Is there a complete gap above band 1 of a rhombohedral lattice with space group R3̄m?

An atom in the infinite continuum has H = −∇² + V with

V = −[cos(x + z) + cos(y − z) + cos(x − y − z)].

The coordinates are the phases bᵢ·r of the conventional cell's reciprocal basis, so ∇² = ∂x² + ∂x∂y + ∂y² + 0.75∂z², with energies in units of ħ²b₁²/2m. Reciprocal vectors G = (h, j, l) have integer entries with j + l − h divisible by 3, and |G|² = h² + hj + j² + 0.75l². Bound Δ = min E₂(k) − max E₁(k), over the whole Brillouin zone of the primitive cell. Γ is the point k = 0.

Bounds are rounded outwards (lower ones down, upper ones up), and squared distances are rounded up. Percentages and bounds on Δ come from the printed numbers, unless marked “before rounding” or “by slope”.

Term by term, V ≥ v = −(1×3) = −3. Treated as separate oscillators (uncertified), the wells give Δ ≈ 1.7.

well at (in units of π) | per primitive cell | V | curvatures κ | quanta √(2κ) | lowest level
(0, 0, 0) | 1 | −3.00 | 1.50, 1.50, 2.25 | 1.73, 1.73, 2.12 | −0.21

Symmetry and time reversal leave 1/12 of the zone, a polyhedron with corners (1/2, 1/2, 1/6), (1/2, 1/2, −1/6), (1, 0, −1/6), (0, 0, 7/6), (0, 0, −7/6) and (1, 0, −1/2), where |k|² ≤ 19/16. Plane waves up to a cutoff give upper bounds. On the rest H(k) ≥ d(G) = (|G| − |k|max)² − 3. If every d exceeds 1.2, subtracting Σ V|G⟩⟨G|V/(d − 1.2) over them (Schur) gives a lower matrix, whose levels below 1.2 are lower bounds at every k. Where a coarse search puts the edges, the two matrices give:

G² up to | waves | least d | E₁ at (1, 0, −1/2) | E₂ at (1/2, 0, 1/2)
4.75 | 25 | (√6.75 − 1.09)² − 3 ≈ −0.7 | ≤ −0.301, no lower bound | ≤ 0.386, no lower bound
10 | 75 | (√12 − 1.09)² − 3 ≈ 2.6 | [−0.4046, −0.3958] | [0.3295, 0.3322]
16.75 | 135 | (√18.75 − 1.09)² − 3 ≈ 7.5 | [−0.39839, −0.39806] | [0.331479, 0.331546]

With 135 waves, the symmetry points and corners show that Δ ≤ 0.332 + 0.399 = 0.731:

k | levels for V = 0 | E₁ | E₂
Γ | 0, 7/4 (×6) | [−0.765, −0.764] | [1.111, 1.112]
(1/2, 0, 1/2) | 7/16 (×2) | [−0.639, −0.638] | [0.331, 0.332]
(1/2, 1/2, 0) | 3/4 (×2) | [−0.517, −0.516] | [0.341, 0.342]
(1, 0, −1/2) | 19/16 (×6) | [−0.399, −0.398] | [0.470, 0.471]
(1/2, 1/2, 1/6) | 37/48 (×3) | [−0.524, −0.523] | [0.357, 0.358]
(1, 0, −1/6) | 49/48 (×4) | [−0.442, −0.441] | [0.485, 0.487]

In between, use that H(k) − |k|² is affine in k. Cut the domain into eight cells and freeze the lowest state of each centre. Its energy is at least E₁ and convex in k, so the corners prove E₁ ≤ 0.007:

corners (worst 6 cells) | top Ritz value there
(1/4, 1/4, −1/2), (1, 0, −1/6), (0, 0, 0), (0, 0, −7/6) | −0.583, 0.007, −0.567, −0.084
(1/2, 1/2, 1/6), (1/2, 0, 1/2), (0, 0, 7/6), (0, 0, 0) | −0.243, −0.581, −0.086, −0.532
(1/4, 1/4, −1/2), (1, 0, −1/6), (0, 0, −7/6), (1, 0, −1/2) | −0.544, −0.093, −0.087, −0.190
(1/4, 1/4, −1/2), (1/2, 1/2, −1/6), (0, 0, −7/6), (1, 0, −1/2) | −0.589, −0.308, −0.096, −0.129
(1/2, 1/2, 1/6), (1, 0, −1/6), (0, 0, 0), (1/4, 1/4, −1/2) | −0.307, −0.142, −0.548, −0.503
(1/2, 1/2, 1/6), (1, 0, −1/6), (1/2, 0, 1/2), (0, 0, 0) | −0.367, −0.173, −0.545, −0.469

For E₂, cut the domain afresh, and in each cell add to the lower matrix a large multiple of the projector on the centre's lowest state. That has rank one, so the least eigenvalue μ is still at most E₂. For any point c, μ − |k − c|² is concave in k, so its least value at the corners bounds the whole cell. With rounded entries this gives E₂ ≥ −0.197:

corners (worst 6 cells) | μ there | c | squared distance to c | least difference
(1/4, 1/4, −1/2), (1, 0, −1/6), (0, 0, 0), (0, 0, −7/6) | 0.355, 0.112, 1.005, 0.410 | (0.59, 0, −0.58) | 0.098, 0.297, 0.601, 0.607 | −0.197
(1/4, 1/4, −1/2), (1, 0, −1/6), (0, 0, −7/6), (1, 0, −1/2) | 0.385, 0.233, 0.349, 0.284 | (0.53, 0, −0.63) | 0.084, 0.382, 0.497, 0.234 | −0.149
(1/2, 1/2, 1/6), (1/2, 0, 1/2), (0, 0, 7/6), (0, 0, 0) | 0.143, 0.281, 0.386, 0.975 | (0.29, 0.29, 0.59) | 0.267, 0.074, 0.502, 0.514 | −0.124
(1/4, 1/4, −1/2), (1/2, 1/2, −1/6), (0, 0, −7/6), (1, 0, −1/2) | 0.380, 0.245, 0.332, 0.239 | (0.37, 0.19, −0.67) | 0.033, 0.344, 0.429, 0.335 | −0.099
(1/2, 1/2, 1/6), (1, 0, −1/6), (0, 0, 0), (1/4, 1/4, −1/2) | 0.198, 0.223, 0.931, 0.360 | (0.61, 0.27, −0.1) | 0.094, 0.124, 0.618, 0.258 | 0.099
(1/2, 1/2, 1/6), (1, 0, −1/6), (1/2, 0, 1/2), (0, 0, 0) | 0.225, 0.274, 0.302, 0.869 | (0.69, 0.14, 0.15) | 0.098, 0.148, 0.175, 0.610 | 0.126

Conversely, E₁ ≥ −0.39839 at (1, 0, −1/2) and E₂ ≤ 0.331546 at (1/2, 0, 1/2), so Δ ≤ 0.729936. The slack is the distance to that, as a share of its size. Now bisect the worst cell repeatedly, each half keeping its parent's bound if that is better. Here the corner values and distances aren't rounded. For comparison, the last column uses only that √(E + 3) has slope at most 1 in k, with at least as many cells.

cells | max E₁ ≤ | min E₂ ≥ | Δ ≥ | slack | time | Δ ≥, by slope
3 + 3 | 0.414 | −0.716 | −1.130 | 255% | 53 ms | −6.344
8 + 8 | 0.007 | −0.189 | −0.196 | 127% | 0.2 s | −4.408
40 + 40 | −0.271 | 0.220 | 0.491 | 33% | 1.1 s | −1.782
200 + 200 | −0.3948 | 0.3265 | 0.7213 | 1.2% | 5.5 s | −0.513
800 + 800 | −0.39806 | 0.33147 | 0.72953 | 0.056% | 22 s | 0.062

So 0.72953 ≤ Δ ≤ 0.729936, and the gap is complete. Before rounding, the cutoff's uncertainty in the two levels behind the upper bound makes up nearly all of this interval. Discarding the cells whose bounds rule them out puts the minimum within 0.19 of (1/2, 0, 1/2), up to symmetry. The oscillator estimate is about 2.3 times the gap.

The same proof at other depths gives:

V scaled by | max E₁ | min E₂ | Δ
0.25 | [0.865, 0.869] | [0.518, 0.522] | [−0.351, −0.343]
0.5 | [0.474, 0.477] | [0.525, 0.527] | [0.048, 0.053]
0.75 | [0.049, 0.053] | [0.458, 0.460] | [0.405, 0.411]
1 | [−0.39839, −0.39806] | [0.33147, 0.331546] | [0.72953, 0.729936]

The gap opens between 0.25 and 0.5 times this depth.